Gap at charge neutrality of a Dirac cone in an oblique superlattice with plane group p1

In the infinite plane, H = σ·p + U + mσz with p = −i∇ and

U = 0.2 C₁ − 0.2 C₃
m = 0.3 − 0.2 C₂
C₁ = sin x
C₂ = cos y
C₃ = cos(x − y)

The coordinates are the phases of the reciprocal basis vectors b₁ and b₂, the second anticlockwise of the first, and energies are in units of ħ|b₁| times the cone's velocity. Reciprocal vectors G = (h, j) have integer entries, and |G|² = h² + 0.5hj + 1.25j². Number the bands in order as …, −1, 1, …, continuing from the bare cones. Bound Δ = min E₁(k) − max E₋₁(k). Γ is the point k = 0.

Bounds, including those on ‖W‖ and |k| below, are rounded outwards (lower ones down, upper ones up). Percentages and bounds on Δ come from the printed numbers.

Subdivision bounds the two entries of W = U + mσz: −0.22 ≤ 0.3 + 0.2 C₁ − 0.2 C₂ − 0.2 C₃ ≤ 0.82 and −0.82 ≤ −0.3 + 0.2 C₁ + 0.2 C₂ − 0.2 C₃ ≤ 0.22. So ‖W‖ ≤ 0.82.

H has no lowest level, so a truncated matrix A gives no bound by itself. In the window |E| < 0.71, and for |k| ≤ 0.679, an omitted wave keeps a margin d = |G| − 0.679 − 0.82 − 0.71. If every d is positive, the omitted block of H − E has an inverse between ±1/d, even while W is being switched on. So by the Schur complement, with N states kept, bands −1 and 1 lie between levels N/2 and N/2 + 1 of A − R and the same levels of A + R, where R = Σ W|p⟩⟨p|W/d over the omitted states. A bound counts only if it falls inside the window. Where a coarse search puts the edges:

states | least d | E₋₁ at (0, 0), in A | certified | E₁ at (0, 0), in A | certified
18 | (√4 − 0.679) − 1.53 ≈ −0.21 | −0.2728 | no bound | 0.2728 | no bound
46 | (√8.75 − 0.679) − 1.53 ≈ 0.75 | −0.27239 | [−0.27241, −0.27237] | 0.27239 | [0.27237, 0.27241]

In A, E₋₁ is too low with 18 states, and E₁ is too high with 18 states. The zone is a polygon with corners (23/38, −8/19), (15/38, 8/19), (15/38, −11/19), (−15/38, 11/19), (−15/38, −8/19) and (−23/38, 8/19).

k | bare cones | E₋₁ | E₁
(0, 0) | 0, 0 | [−0.273, −0.272] | [0.272, 0.273]
(1/2, 0) | −0.50, 0.50 | [−0.513, −0.511] | [0.512, 0.513]
(0, 1/2) | −0.56, 0.56 | [−0.506, −0.504] | [0.504, 0.506]
(1/2, −1/2) | −0.66, 0.66 | [−0.615, −0.613] | [0.613, 0.614]
(23/38, −8/19) | −0.68, 0.68 | [−0.605, −0.602] | [0.595, 0.596]
(15/38, 8/19) | −0.68, 0.68 | [−0.597, −0.595] | [0.602, 0.604]

A is affine in k. On a triangle, the top Ritz value of A + R in the centre's states up to band −1 is convex, and so greatest at a corner. Six triangles give E₋₁ ≤ −0.146:

corners | top Ritz value there
(−15/76, 11/38), (−15/38, 11/19), (−23/38, 8/19) | −0.397, −0.592, −0.578
(0, 0), (−15/76, 11/38), (−23/38, 8/19) | −0.175, −0.403, −0.554
(23/38, −8/19), (−15/38, −8/19), (−23/38, 8/19) | −0.146, −0.516, −0.240
(23/38, −8/19), (−15/38, 11/19), (0, 0) | −0.290, −0.257, −0.256
(23/38, −8/19), (15/38, −11/19), (−15/38, −8/19) | −0.525, −0.575, −0.333
(23/38, −8/19), (15/38, 8/19), (−15/38, 11/19) | −0.234, −0.536, −0.261

For E₁, add to A − R a large multiple of the projector on the centre's states up to band −1. By its rank, the least eigenvalue is still at most the level that bounds E₁. That is concave, and so least at a corner. Six triangles give E₁ ≥ 0.142:

corners | least eigenvalue there
(0, 0), (−15/38, −8/19), (−23/38, 8/19) | 0.173, 0.443, 0.462
(0, 0), (−15/38, 11/19), (−23/38, 8/19) | 0.142, 0.568, 0.578
(23/38, −8/19), (−15/38, −8/19), (0, 0) | 0.460, 0.404, 0.184
(23/38, −8/19), (−15/38, 11/19), (0, 0) | 0.282, 0.251, 0.256
(23/38, −8/19), (15/38, −11/19), (−15/38, −8/19) | 0.517, 0.581, 0.324
(23/38, −8/19), (15/38, 8/19), (−15/38, 11/19) | 0.226, 0.554, 0.254

Conversely, E₋₁ ≥ −0.27241 at Γ and E₁ ≤ 0.27241 there too, so Δ ≤ 0.54482. The slack is the distance to that, as a share of its size. Now bisect the worst cell repeatedly, each half keeping its parent's bound if that is better.

triangles | max E₋₁ ≤ | min E₁ ≥ | Δ ≥ | slack | time
6 + 6 | −0.146 | 0.142 | 0.288 | 47% | 66 ms
24 + 24 | −0.234 | 0.234 | 0.468 | 14% | 0.3 s
100 + 100 | −0.2718 | 0.2718 | 0.5436 | 0.22% | 1.4 s

So 0.5436 ≤ Δ ≤ 0.54482. Discarding the cells whose bounds rule them out puts the maximum within 0.038 of Γ, up to symmetry.